Ground-state bootstrap of three coupled Kerr oscillators with two-photon driving

Bosonic modes a, b and c have, with no cut-off on the number of quanta,
  H = a†²a² − 2a†a − 0.25(a†² + a²) + 2b†²b² + 2b†b − 0.5(b†² + b²) + 0.5c†²c² − c†c − 0.5(a†b†c + c†ab) + (b†c†b + b†bc).
Bound its lowest eigenvalue E₀ on both sides.

Bounds, including derived ones, are rounded outwards (lower ones down, upper ones up). Widths and growth factors come from the printed numbers.

Means are taken in a ground state, averaged over (a, b) → (−a, −b) and complex conjugation, so they are real. The equations of motion are
  [a, H] = 2a†a² − 0.5b†c − 0.5a† − 2a
  [b, H] = 4b†b² − 0.5a†c + c†b + bc − b† + 2b
  [c, H] = c†c² − 0.5ab + b†b − c
Stationarity, ⟨[O, H]⟩ = 0, gives
  O = c: ⟨c†c²⟩ − 0.5⟨ab⟩ + ⟨b†b⟩ − ⟨c⟩ = 0
  O = a²: 4⟨a†a³⟩ − ⟨b†ac⟩ − 2⟨a²⟩ − ⟨a†a⟩ − 0.5 = 0
  O = a†b: −2⟨a†b†a²⟩ + 4⟨b†²ab⟩ − 0.5⟨c†a²⟩ + ⟨b†ac⟩ + ⟨b†c†a⟩ + 0.5⟨c†b²⟩ − 0.5⟨ab⟩ + 4⟨b†a⟩ = 0
  O = ab: 2⟨a†a²b⟩ + 4⟨b†ab²⟩ − 0.5⟨a†ac⟩ + ⟨abc⟩ + ⟨c†ab⟩ − 0.5⟨b†bc⟩ − 1.5⟨b†a⟩ − 0.5⟨c⟩ = 0
  O = b²: 8⟨b†b³⟩ − ⟨b†c†a⟩ + 2⟨b²c⟩ + 2⟨c†b²⟩ + 8⟨b²⟩ − 2⟨b†b⟩ − 1 = 0
No operator lowers the ground energy, so ⟨O†[H, O]⟩ ≥ 0:
  O = a: −2⟨a†²a²⟩ + 0.5⟨c†ab⟩ + 0.5⟨a²⟩ + 2⟨a†a⟩ ≥ 0
  O = a†: 2⟨a†²a²⟩ − 0.5⟨c†ab⟩ − 0.5⟨a²⟩ + 2⟨a†a⟩ − 2 ≥ 0
  O = b: −4⟨b†²b²⟩ + 0.5⟨c†ab⟩ − 2⟨b†bc⟩ + ⟨b²⟩ − 2⟨b†b⟩ ≥ 0
  O = b†: 4⟨b†²b²⟩ − 0.5⟨c†ab⟩ + 2⟨b†bc⟩ − ⟨b²⟩ + 10⟨b†b⟩ + 2⟨c⟩ + 2 ≥ 0
  O = a†a: 0.5⟨c†ab⟩ + ⟨a²⟩ ≥ 0
  O = a†b: 2⟨a†²b†a²b⟩ − 4⟨a†b†²ab²⟩ + 0.5⟨a†c†a²b⟩ − 2⟨a†b†abc⟩ − 0.5⟨b†c†ab²⟩ − 0.5⟨b†a²b⟩ + ⟨a†ab²⟩ − 4⟨b†²b²⟩ + ⟨c†ab⟩ − 2⟨b†bc⟩ + ⟨b²⟩ − 4⟨b†b⟩ ≥ 0

By themselves, squares O†O with O above degree 2 add nothing, since their leading terms can't cancel. They count in the rows that impose both ⟨O†O⟩ ≥ 0 and ⟨O†[H, O]⟩ ≥ 0. The table has the least and greatest ⟨H⟩ that the constraints allow, for all O up to a degree, from exactly checked semidefinite duals. The width between them is relative to 1.60, the best upper bound's gain over the best coherent state, whose energy is about −3.258.

constraints | free moments | lower | upper | width | seconds
squares only | 59 | −5.20 | none | — | 0.08
both, degree 2 | 113 | −5.18 | −0.84 | 2.7 | 0.4
both, degree 3 | 415 | −4.929 | −2.94 | 1.2 | 33

A trial state with 18 oscillator states a mode gives E₀ ≤ −4.854. With constraints left out at degree 3, each bound's distance from the opposite end of the best interval, [−4.929, −4.854], grows by the factor in brackets:

restriction | lower | upper
O above degree 2 only annihilates | −5.12 (×3.5) | −0.89 (×2.0)
O above degree 2 has at most one creation operator | −4.98 (×1.7) | −1.02 (×2.0)
no O above degree 2 mixes modes | −5.10 (×3.3) | −2.25 (×1.3)
⟨O†[H, O]⟩ ≥ 0 only to degree 2, stationarity kept | −4.932 (×1.0) | −1.06 (×1.9)
⟨O†O⟩ only to degree 2 | −5.14 (×3.8) | −2.63 (×1.2)

With ⟨H⟩ at most the trial state's energy, the constraints bound other means, beside uncertified values.

mean of | certified at degree 3 | an optimum with squares only
a†a | [1.59, 1.96] | 1.84
b†b | [0.87, 1.13] | 1.09
c†c | [2.26, 2.47] | 2.46
a†²a² | [1.39, 2.35] | 1.88
a†² + a² | [1.39, 2.12] | 2.01
a†b + b†a | [−1.92, −1.14] | −1.50
a†b† + ab | [−2.54, −1.95] | −1.83
a†b†ab | [1.72, 2.17] | 2.08

The best coherent state, rounded to a = 1.2, b = −0.8 and c = −1.4, gives E₀ ≤ −3.242. On the Fock states |1, 0, 2⟩, |1, 0, 3⟩, |2, 1, 1⟩, |2, 1, 2⟩, |2, 1, 3⟩,
  H = [−3, 0, −1, 0, 0; 0, −2, 0, −0.5√6, 0; −1, 0, −1, √2, 0; 0, −0.5√6, √2, −1, √3; 0, 0, 0, √3, 0],
and the vector (1, −0.64, 0.83, −0.96, 0.43) gives E₀ ≤ −3.8. The ratio ⟨a†²a²⟩/⟨a†a⟩² is in [0.36, 0.93], so the number distribution is narrower than Poisson's.